Local energies for the Bose–Hubbard model on a star with three arms

The bonds ⟨ij⟩ are 1–2, 1–3, 1–4. N bosons have H = −Σ t(bᵢ†bⱼ + bⱼ†bᵢ) + Σ U nᵢ(nᵢ − 1)/2. Enclose the lowest eigenvalue E₀ for
  (a) N = 3; t = 1; U = −2 on site 1 and 6 elsewhere
  (b) N = 3; t = 3; U = 20

Bounds are rounded outwards (lower ones down, upper ones up). Percentages come from the rounded numbers as printed.

(a) Use the symmetric wavefunction ψ of the N positions, labelled by the sites' occupations. A hop from a site with n bosons then carries a factor n. No off-diagonal element is positive, so by Perron–Frobenius some ground state is nonnegative and has every symmetry. Up to the site permutations (2 3 4) and (2 3), the amplitudes (with their weights) are ψ₁ on 3000 (1), ψ₂ on 2100 (9), ψ₃ on 1200 (9), ψ₄ on 1110 (18), ψ₅ on 0300 (3), ψ₆ on 0210 (18), ψ₇ on 0111 (6). The weight w counts the configurations that share an amplitude, times N!/Π nᵢ!. H is symmetric for the squared norm Σ wψ², and ⟨H⟩ = Σ wψ(Hψ)/Σ wψ². On the amplitudes, H acts as
  (Hψ)₁ = −6ψ₁ − 9ψ₂
  (Hψ)₂ = −ψ₁ − 2ψ₂ − 2ψ₃ − 4ψ₄
  (Hψ)₃ = −2ψ₂ + 6ψ₃ − ψ₅ − 2ψ₆
  (Hψ)₄ = −2ψ₂ − 2ψ₆ − ψ₇
  (Hψ)₅ = −3ψ₃ + 18ψ₅
  (Hψ)₆ = −ψ₃ − 2ψ₄ + 6ψ₆
  (Hψ)₇ = −3ψ₄
The row sums are −15, −9, 1, −5, 15, 3, −3, so E₀ ≥ −15 (Gershgorin).

For any positive ψ, the lowest level is a weighted average of the entry-by-entry ratios Hψ/ψ, as the overlap of ψ with that nonnegative ground state shows. So the least ratio is a lower bound (Barta), while ⟨H⟩ is an upper bound. ψ = (6, 2, 1, 1, 1, 1, 1) gives Hψ = (−54, −16, −1, −7, 15, 3, −3), with ratios −9, −8, −1, −7, 15, 3, −3. The least gives E₀ ≥ −9, and ⟨H⟩ = (−324 − 288 − 9 − 126 + 45 + 54 − 18)/(36 + 36 + 9 + 18 + 3 + 18 + 6) = −37/7 ≤ −5.2857.

ψ = (20, 5, 1, 2, 1, 1, 1) gives Hψ = (−165, −40, −7, −13, 15, 1, −6), with ratios −8.25, −8, −7, −6.5, 15, 1, −6. The least gives E₀ ≥ −33/4 = −8.25, and ⟨H⟩ = (−3300 − 1800 − 63 − 468 + 45 + 18 − 36)/(400 + 225 + 9 + 72 + 3 + 18 + 6) = −5604/733 ≤ −7.6452.

ψ = (81, 18, 3, 5, 1, 1, 2) gives Hψ = (−648, −143, −21, −40, 9, −7, −15), with ratios of about −8, −7.94, −7, −8, 9, −7, −7.5. The least gives E₀ ≥ −8, and ⟨H⟩ = (−52488 − 23166 − 567 − 3600 + 27 − 126 − 180)/(6561 + 2916 + 81 + 450 + 3 + 18 + 24) = −8900/1117 ≤ −7.9677.

Hence −8 ≤ E₀ ≤ −7.9677, a gap of 1.6% of the trial energy's depth below the best unsymmetrized configuration (at −6). Numerically (uncertified) E₀ ≈ −7.9724, so the lower bound has 85% of the slack.

(b) Now
  (Hψ)₁ = 60ψ₁ − 27ψ₂
  (Hψ)₂ = −3ψ₁ + 20ψ₂ − 6ψ₃ − 12ψ₄
  (Hψ)₃ = −6ψ₂ + 20ψ₃ − 3ψ₅ − 6ψ₆
  (Hψ)₄ = −6ψ₂ − 6ψ₆ − 3ψ₇
  (Hψ)₅ = −9ψ₃ + 60ψ₅
  (Hψ)₆ = −3ψ₃ − 6ψ₄ + 20ψ₆
  (Hψ)₇ = −9ψ₄
The row sums are 33, −1, 5, −15, 51, 11, −9, so E₀ ≥ −15.

ψ = (1, 2, 1, 4, 1, 1, 5) gives Hψ = (6, −17, −1, −33, 51, −7, −36), with ratios 6, −8.5, −1, −8.25, 51, −7, −7.2. The least gives E₀ ≥ −17/2 = −8.5, and ⟨H⟩ = (6 − 306 − 9 − 2376 + 153 − 126 − 1080)/(1 + 36 + 9 + 288 + 3 + 18 + 150) = −3738/505 ≤ −7.4019.

ψ = (4, 8, 3, 16, 1, 4, 18) gives Hψ = (24, −62, −15, −126, 33, −25, −144), with ratios 6, −7.75, −5, −7.875, 33, −6.25, −8. The least gives E₀ ≥ −8, and ⟨H⟩ = (96 − 4464 − 405 − 36288 + 99 − 1800 − 15552)/(16 + 576 + 81 + 4608 + 3 + 288 + 1944) ≤ −7.7586.

ψ = (12, 29, 10, 59, 2, 14, 68) gives Hψ = (−63, −224, −64, −462, 30, −104, −531), with ratios of about −5.25, −7.72, −6.4, −7.83, 15, −7.43, −7.81. The least gives E₀ ≥ −462/59 ≥ −7.8306, and ⟨H⟩ = (−756 − 58464 − 5760 − 490644 + 180 − 26208 − 216648)/(144 + 7569 + 900 + 62658 + 12 + 3528 + 27744) ≤ −7.7841.

Hence −7.8306 ≤ E₀ ≤ −7.7841, a gap of 0.60% of the trial energy's depth below the best unsymmetrized configuration (at 0). Numerically E₀ ≈ −7.7864, so the lower bound has 95% of the slack.